One electron in F₂C₂²⁹⁺, with neighbouring nuclei 0.8 bohr apart

Nuclei of charges 6, 9, 6 and 9 are fixed in order round a rhombus of side 0.8 bohr, starting at a 120° corner. In atomic units and in the continuum, an electron has h = −∇²/2 − Σ Zₖ/rₖ. Bound its lowest level E.

Final and intermediate bounds are rounded outwards (lower ones down, upper ones up), with their coefficients rounded in the safe direction and distances between nuclei down. Gaps come from the printed bounds.

1. The united atom. With kinetic shares 1/5, 3/10, 1/5, 3/10, h is an average of atoms of charge 30, so E ≥ −30²/2 = −450.

2. A ball around each nucleus. For any vector field F, −∇² ≥ div F − F². Take F outward, of size Z(1 − x²) with x = r/a, in disjoint balls of radius a, and zero outside. In a ball that leaves the potential −W, with W ≤ Z²(1 − x²)²/2 + 2Zx/a + Σ Zₖ/(dₖ − ax), summed over the other nuclei at distances dₖ. That sum is convex, so it lies below its chord. The resulting quartic is convex for x ≥ 0.6, and below that x² − x⁴/2 ≥ 0.82x². Outside the balls the attraction is harmonic, so it peaks on a surface, where it's below W. Hence E ≥ −max W.
Nuclei 1 and 3, a = 0.32: the chord runs from 24/0.8 = 30 to 24/0.48 = 50, so
W ≤ 48 + 57.5x − 36x² + 18x⁴ ≤ max(48 + 0.6·57.5 − 0.36·29.52, 87.5) = 87.5.
Nuclei 2 and 4, a = 0.48: the chord runs from 12/0.8 + 9/1.385 ≤ 21.50 to 12/0.32 + 9/0.905 ≤ 47.45, so
W ≤ 62 + 63.45x − 81x² + 81x⁴/2 ≤ max(62 + 63.45²/(4·66.42), 84.95) = 84.95.
So E ≥ −87.5.

3. A trial state. Put e^(−s) at nucleus 2, with s = 9r. Its kinetic energy is (1/2)·9², and its potential is 9·v(s), with v = 1/s − (1/s + 1)e^(−2s).
Charge 9 at the centre: v = 1.
Charge 12 at distance 0.8: s = 7.2 and v ≥ 0.13888.
Charge 9 at distance 0.8√3: s ≤ 12.471 and v ≥ 0.080186.
So E ≤ (1/2)·9² − 9·(9 + 12·0.13888 + 9·0.080186) ≤ −61.99.

Result: −87.5 ≤ E ≤ −61.99. Relative to the trial state's total binding, 61.99, the gaps are 626% (united atom) and 41.2% (balls). The nuclei repel by 252/0.8 + 81/(0.8√3) ≥ 373.45, so the total is at least 285.95, above the −81/2 of separated nuclei.

Second case. Nuclei of charges 6, 9, 6 and 9 are fixed in order round a rhombus of side 1.2 bohr, starting at a 120° corner.

1. The united atom. As in the last case.

2. A ball around each nucleus.
Nuclei 1 and 3, a = 0.54: the chord runs from 24/1.2 = 20 to 24/0.66 ≤ 36.37, so
W ≤ 38 + 38.60x − 36x² + 18x⁴ ≤ max(38 + 0.6·38.60 − 0.36·29.52, 58.6) = 58.6.
Nuclei 2 and 4, a = 0.66: the chord runs from 12/1.2 + 9/2.078 ≤ 14.34 to 12/0.54 + 9/1.418 ≤ 28.57, so
W ≤ 54.84 + 41.51x − 81x² + 81x⁴/2 ≤ max(54.84 + 41.51²/(4·66.42), 55.85) ≤ 61.33.
So E ≥ −61.33.

3. A trial state. Put e^(−s) at nucleus 2, with s = 9r. Its kinetic energy is (1/2)·9², and its potential is 9·v(s), with v = 1/s − (1/s + 1)e^(−2s).
Charge 9 at the centre: v = 1.
Charge 12 at distance 1.2: s = 10.8 and v ≥ 0.092592.
Charge 9 at distance 1.2√3: s ≤ 18.707 and v ≥ 0.053455.
So E ≤ (1/2)·9² − 9·(9 + 12·0.092592 + 9·0.053455) ≤ −54.82.

Result: −61.33 ≤ E ≤ −54.82. Relative to the trial state's total binding, 54.82, the gaps are 721% (united atom) and 11.9% (balls). The nuclei repel by 252/1.2 + 81/(1.2√3) ≥ 248.97, so the total is at least 187.64, above the −81/2 of separated nuclei.

Third case. Nuclei of charges 6, 9, 6 and 9 are fixed in order round a rhombus of side 3 bohr, starting at a 120° corner.

1. The united atom. As in the last case.

2. A ball around each nucleus.
Nuclei 1 and 3, a = 1.35: the chord runs from 24/3 = 8 to 24/1.65 ≤ 14.55, so
W ≤ 26 + 15.44x − 36x² + 18x⁴ ≤ max(26 + 15.44²/(4·29.52), 23.44) ≤ 28.02.
Nuclei 2 and 4, a = 1.65: the chord runs from 12/3 + 9/5.196 ≤ 5.733 to 12/1.35 + 9/3.546 ≤ 11.43, so
W ≤ 46.233 + 16.61x − 81x² + 81x⁴/2 ≤ max(46.233 + 16.61²/(4·66.42), 22.343) ≤ 47.28.
So E ≥ −47.28.

3. A trial state. Put e^(−s) at nucleus 2, with s = 9r. Its kinetic energy is (1/2)·9², and its potential is 9·v(s), with v = 1/s − (1/s + 1)e^(−2s).
Charge 9 at the centre: v = 1.
Charge 12 at distance 3: s = 27 and v ≥ 0.037037.
Charge 9 at distance 3√3: s ≤ 46.766 and v ≥ 0.021383.
So E ≤ (1/2)·9² − 9·(9 + 12·0.037037 + 9·0.021383) ≤ −46.23.

Result: −47.28 ≤ E ≤ −46.23. Relative to the trial state's total binding, 46.23, the gaps are 873% (united atom) and 2.3% (balls). The nuclei repel by 252/3 + 81/(3√3) ≥ 99.58, so the total is at least 52.3, above the −81/2 of separated nuclei.